From DQG towards DQG+T1+T2, one inequality at a time: HBS⁺ with B–H at 1.7 Å, (7e, 8o)

The model geometry is linear, with these bond lengths in Å: B–S 1.70; B–H 1.19. From there B–H is set to 1.7 Å, the pieces moving rigidly. H is the Coulomb Hamiltonian of 7 electrons in the 8 natural orbitals of a ²B₂ CASSCF/cc-pVDZ solution, with 7 inner orbitals (5 a₁, 1 b₁, 1 b₂) kept full. This finite model is defined by its integrals in double precision, and its lower bounds say nothing about the continuum.

Orbitals (C2v labels; main atomic weights):
1 (a₁): σ(B–S); S 3p 62%, B 2s 21%
2 (b₁): π(B–S); S 3p 79%, B 2p 20%
3 (a₁): σ(B–H); H 1s 40%, B 2p 32%
4 (b₂): π(B–S); S 3p 84%, B 2p 15%
5 (a₁): σ*(B–H); H 1s 57%, B 2s 29%
6 (b₁): π*(B–S); B 2p 65%, S 3p 20%, non-valence 15%
7 (a₁): σ*(B–S); S 3p 29%, B 2p 28%, non-valence 20%
8 (b₂): π*(B–S); B 2p 66%, S 3p 14%, non-valence 20%

The determinant Φ with occupations |22210000⟩ and unpaired spins up lies at −422.3832 hartree. E is H's lowest doublet eigenvalue, in millihartree (mEh) from there, and −E will be called the correlation energy. Starting from the DQG lower bound, how much does each short violated inequality of type T1 or T2 buy?

Energy bounds are rounded outwards (lower ones down, upper ones up). The gaps and percentages that follow come from the printed numbers.

⟨H⟩ is linear in the one- and two-electron density matrices (the moments), so its minimum under conditions that every state obeys is a lower bound, here certified in interval arithmetic. The minimizing moments are called the optimum. With annihilators a, occupations n = a†a and their total N, ⟨B†B⟩ ≥ 0 for any linear combination B of monomials aa (D), a†a† (Q) or a†a (G). For aaa (T1) or a†aa (T2), the three-electron terms cancel in ⟨B†B + BB†⟩ ≥ 0. With S_z = S = 1/2, the sum rules are ⟨X(N↑ − 4)⟩ = ⟨X(N↓ − 3)⟩ = ⟨XS₊⟩ = 0 for X = 1 or a†a.

Full CI (588 ²B₂ functions) gives a state Ψ with the leading weights |22210000⟩ 0.920, |22012000⟩ 0.032, |20210200⟩ 0.0087, |11210110⟩ 0.0077, |21200101⟩ 0.0059, |12200011⟩ 0.0036 and occupations 1.964, 1.959, 1.926, 0.989, 0.074, 0.045, 0.025, 0.019. Another doublet lies only about 2.8 mEh higher, so an optimum may resemble a mixture of states more than Ψ. Ψ proves E ≤ −87.913 and is numerically exact, so a lower bound's gap to that is its own slack. DQG gives E ≥ −103.18, a gap of 17% of the correlation energy, and DQG+T1+T2 gives E ≥ −88.342 (0.49%, in 9.5 s). Each step below finds a few monomials that expose a violation in the last optimum, imposes the condition on all their combinations (a small block of its matrix), and minimizes again. Progress is given as a share of the way from DQG to DQG+T1+T2. Moments are uncertified, and those of the DQG optimum include the occupations 1.954, 1.613, 1.907, 1.323, 0.083, 0.050, 0.031, 0.038.

Step 1. The optimum violates T1 on orbitals 2, 4 [π(B–S)] and 6, 8 [π*(B–S)]. Take B₁ = a₈↑a₆↓a₄↓ and B₂ = a₄↓a₄↑a₂↓ (braces are anticommutators).
rounded mean of | Ψ | DQG
{B₁†, B₁} = n₄↓n₆↓n₈↑ + (1−n₄↓)(1−n₆↓)(1−n₈↑) = 1 − n₄↓ − n₆↓ − n₈↑ + n₄↓n₆↓ + n₄↓n₈↑ + n₆↓n₈↑ | 0.965 | 0.637
{B₂†, B₂} = n₂↓n₄↑n₄↓ + (1−n₂↓)(1−n₄↑)(1−n₄↓) | 0.005 | −0.002
{B₁†, B₂} = [n₄↓ + (1−n₄↓)]a†₆↓a†₈↑a₄↑a₂↓ = a†₆↓a†₈↑a₄↑a₂↓ | 0.062 | 0.065
The last column's −0.002 for B₂ is already impossible, and the cross term makes it worse. For B = B₁ − 6B₂, ⟨B†B + BB†⟩ = 0.637 − 36×0.002 − 12×0.065 = −0.215, against 0.401 in Ψ. Then E ≥ −103.09, up by 0.09, and 0.6% of the way.

Step 2. The optimum violates T1 on orbitals 2, 4 [π(B–S)] and 6 [π*(B–S)]. Take B₁ = a₆↓a₆↑a₄↓ and B₂ = a₄↓a₂↓a₂↑.
rounded mean of | Ψ | after step 1
{B₁†, B₁} = n₄↓n₆↑n₆↓ + (1−n₄↓)(1−n₆↑)(1−n₆↓) = 1 − n₄↓ − n₆↑ − n₆↓ + n₄↓n₆↑ + n₄↓n₆↓ + n₆↑n₆↓ | 0.967 | 0.645
{B₂†, B₂} = n₂↑n₂↓n₄↓ + (1−n₂↑)(1−n₂↓)(1−n₄↓) | 0.011 | 0.002
{B₁†, B₂} = [n₄↓ + (1−n₄↓)]a†₆↑a†₆↓a₂↓a₂↑ = a†₆↑a†₆↓a₂↓a₂↑ | −0.095 | −0.076
In the last column the cross term's size exceeds the Cauchy–Schwarz limit √(0.645×0.002) = 0.036. For B = B₁ + 6B₂, ⟨B†B + BB†⟩ = 0.645 + 36×0.002 − 12×0.076 = −0.195, against 0.223 in Ψ. Then E ≥ −103.04, up by 0.05, and 0.9% of the way.

Step 3. The optimum violates T1 on orbitals 4 [π(B–S)] and 8 [π*(B–S)]. For B = a₈↑a₄↓a₄↑, {B†, B} = n₄↑n₄↓n₈↑ + (1−n₄↑)(1−n₄↓)(1−n₈↑) = 1 − n₄↑ − n₄↓ − n₈↑ + n₄↑n₄↓ + n₄↑n₈↑ + n₄↓n₈↑ has the mean 0.001 in Ψ, but −0.006 in that optimum. Then E ≥ −103.00, up by 0.04, and 1.2% of the way.

Step 4. The optimum violates T2 on orbitals 2 [π(B–S)], 3 [σ(B–H)], 5 [σ*(B–H)] and 6 [π*(B–S)]. Take B₁ = a†₂↓a₅↑a₃↓ and B₂ = a†₆↑a₅↑a₃↑.
rounded mean of | Ψ | after step 3
{B₁†, B₁} = (1−n₂↓)n₃↓n₅↑ + n₂↓(1−n₃↓)(1−n₅↑) = n₂↓ − n₂↓n₃↓ − n₂↓n₅↑ + n₃↓n₅↑ | 0.003 | 0.005
{B₂†, B₂} = n₃↑n₅↑(1−n₆↑) + (1−n₃↑)(1−n₅↑)n₆↑ | 0.003 | 0.001
{B₁†, B₂} = [n₅↑ + (1−n₅↑)]a†₃↓a†₆↑a₃↑a₂↓ = a†₃↓a†₆↑a₃↑a₂↓ | 0.000 | −0.009
In the last column the cross term's size exceeds the Cauchy–Schwarz limit √(0.005×0.001) = 0.002. For B = B₁ + B₂, ⟨B†B + BB†⟩ = 0.005 + 0.001 − 2×0.009 = −0.012, against 0.006 in Ψ. Then E ≥ −102.96, up by 0.04, and 1.5% of the way.

Step 5. The optimum violates T2 on orbitals 2 [π(B–S)], 3 [σ(B–H)], 4 [π(B–S)] and 8 [π*(B–S)]. Take B₁ = a†₈↑a₄↓a₂↓ and B₂ = a†₃↑a₃↓a₂↓.
rounded mean of | Ψ | after step 4
{B₁†, B₁} = n₂↓n₄↓(1−n₈↑) + (1−n₂↓)(1−n₄↓)n₈↑ = n₈↑ + n₂↓n₄↓ − n₂↓n₈↑ − n₄↓n₈↑ | 0.005 | 0.006
{B₂†, B₂} = n₂↓(1−n₃↑)n₃↓ + (1−n₂↓)n₃↑(1−n₃↓) | 0.002 | −0.001
{B₁†, B₂} = [n₂↓ + (1−n₂↓)]a†₃↑a†₄↓a₈↑a₃↓ = a†₃↑a†₄↓a₈↑a₃↓ | 0.000 | −0.007
The last column's −0.001 for B₂ is already impossible, and the cross term makes it worse. For B = B₁ + B₂, ⟨B†B + BB†⟩ = 0.006 − 0.001 − 2×0.007 = −0.009, against 0.007 in Ψ. Then E ≥ −102.94, up by 0.02, and 1.6% of the way.

Step 6. The optimum violates T1 on orbitals 2 [π(B–S)] and 6 [π*(B–S)]. For B = a₆↑a₂↓a₂↑, {B†, B} = n₂↑n₂↓n₆↑ + (1−n₂↑)(1−n₂↓)(1−n₆↑) = 1 − n₂↑ − n₂↓ − n₆↑ + n₂↑n₂↓ + n₂↑n₆↑ + n₂↓n₆↑ has the mean 0.004 in Ψ, but −0.003 in that optimum. Then E ≥ −102.92, up by 0.02, and 1.8% of the way.

Step 7. The optimum violates T2 on orbitals 2, 4 [π(B–S)] and 6, 8 [π*(B–S)]. Take B₁ = a†₈↑a₆↓a₄↓ and B₂ = a†₆↑a₆↓a₂↓.
rounded mean of | Ψ | after step 6
{B₁†, B₁} = n₄↓n₆↓(1−n₈↑) + (1−n₄↓)(1−n₆↓)n₈↑ = n₈↑ + n₄↓n₆↓ − n₄↓n₈↑ − n₆↓n₈↑ | 0.0103 | 0.0193
{B₂†, B₂} = n₂↓(1−n₆↑)n₆↓ + (1−n₂↓)n₆↑(1−n₆↓) | 0.0018 | 0.0055
{B₁†, B₂} = −[n₆↓ + (1−n₆↓)]a†₄↓a†₆↑a₈↑a₂↓ = −a†₄↓a†₆↑a₈↑a₂↓ | 0.0000 | −0.0151
In the last column the cross term's size exceeds the Cauchy–Schwarz limit √(0.0193×0.0055) = 0.0103. For B = B₁ + B₂, ⟨B†B + BB†⟩ = 0.0193 + 0.0055 − 2×0.0151 = −0.0054, against 0.0121 in Ψ. Then E ≥ −102.87, up by 0.05, and 2.1% of the way.

Step 8. The optimum violates T2 on orbitals 3 [σ(B–H)], 4 [π(B–S)], 5 [σ*(B–H)] and 8 [π*(B–S)]. Take B₁ = a†₈↑a₅↑a₃↑ and B₂ = a†₄↓a₅↓a₃↑.
rounded mean of | Ψ | after step 7
{B₁†, B₁} = n₃↑n₅↑(1−n₈↑) + (1−n₃↑)(1−n₅↑)n₈↑ = n₈↑ + n₃↑n₅↑ − n₃↑n₈↑ − n₅↑n₈↑ | 0.0029 | 0.0028
{B₂†, B₂} = n₃↑(1−n₄↓)n₅↓ + (1−n₃↑)n₄↓(1−n₅↓) | 0.0030 | 0.0007
{B₁†, B₂} = [n₃↑ + (1−n₃↑)]a†₄↓a†₅↑a₈↑a₅↓ = a†₄↓a†₅↑a₈↑a₅↓ | −0.0002 | 0.0051
In the last column the cross term's size exceeds the Cauchy–Schwarz limit √(0.0028×0.0007) = 0.0014. For B = B₁ − B₂, ⟨B†B + BB†⟩ = 0.0028 + 0.0007 − 2×0.0051 = −0.0067, against 0.0063 in Ψ. Then E ≥ −102.86, up by 0.01, and 2.2% of the way.

Some later steps, taken in the same way:
step | type | the block's lowest eigenvalue | E ≥ | of the way | gap over −E
10 | T2 | −0.0052 | −102.78 | 2.7% | 17%
15 | T1 | −0.0028 | −102.64 | 3.6% | 17%
20 | T2 | −0.0019 | −102.53 | 4.4% | 17%
30 | T2 | −0.0018 | −102.18 | 6.7% | 16%
40 | T1 | −0.0011 | −101.93 | 8.4% | 16%

At step 10, withdrawing the block of step 1, 2, 3, 4, 5, 6, 7 or 8 would cost 0.05, 0.04, 0.01, 0.04, 0.01, 0.01, 0.06 or 0.03 mEh. After step 40, the whole matrices still have an eigenvalue of −0.013 in T1 and −0.018 in T2.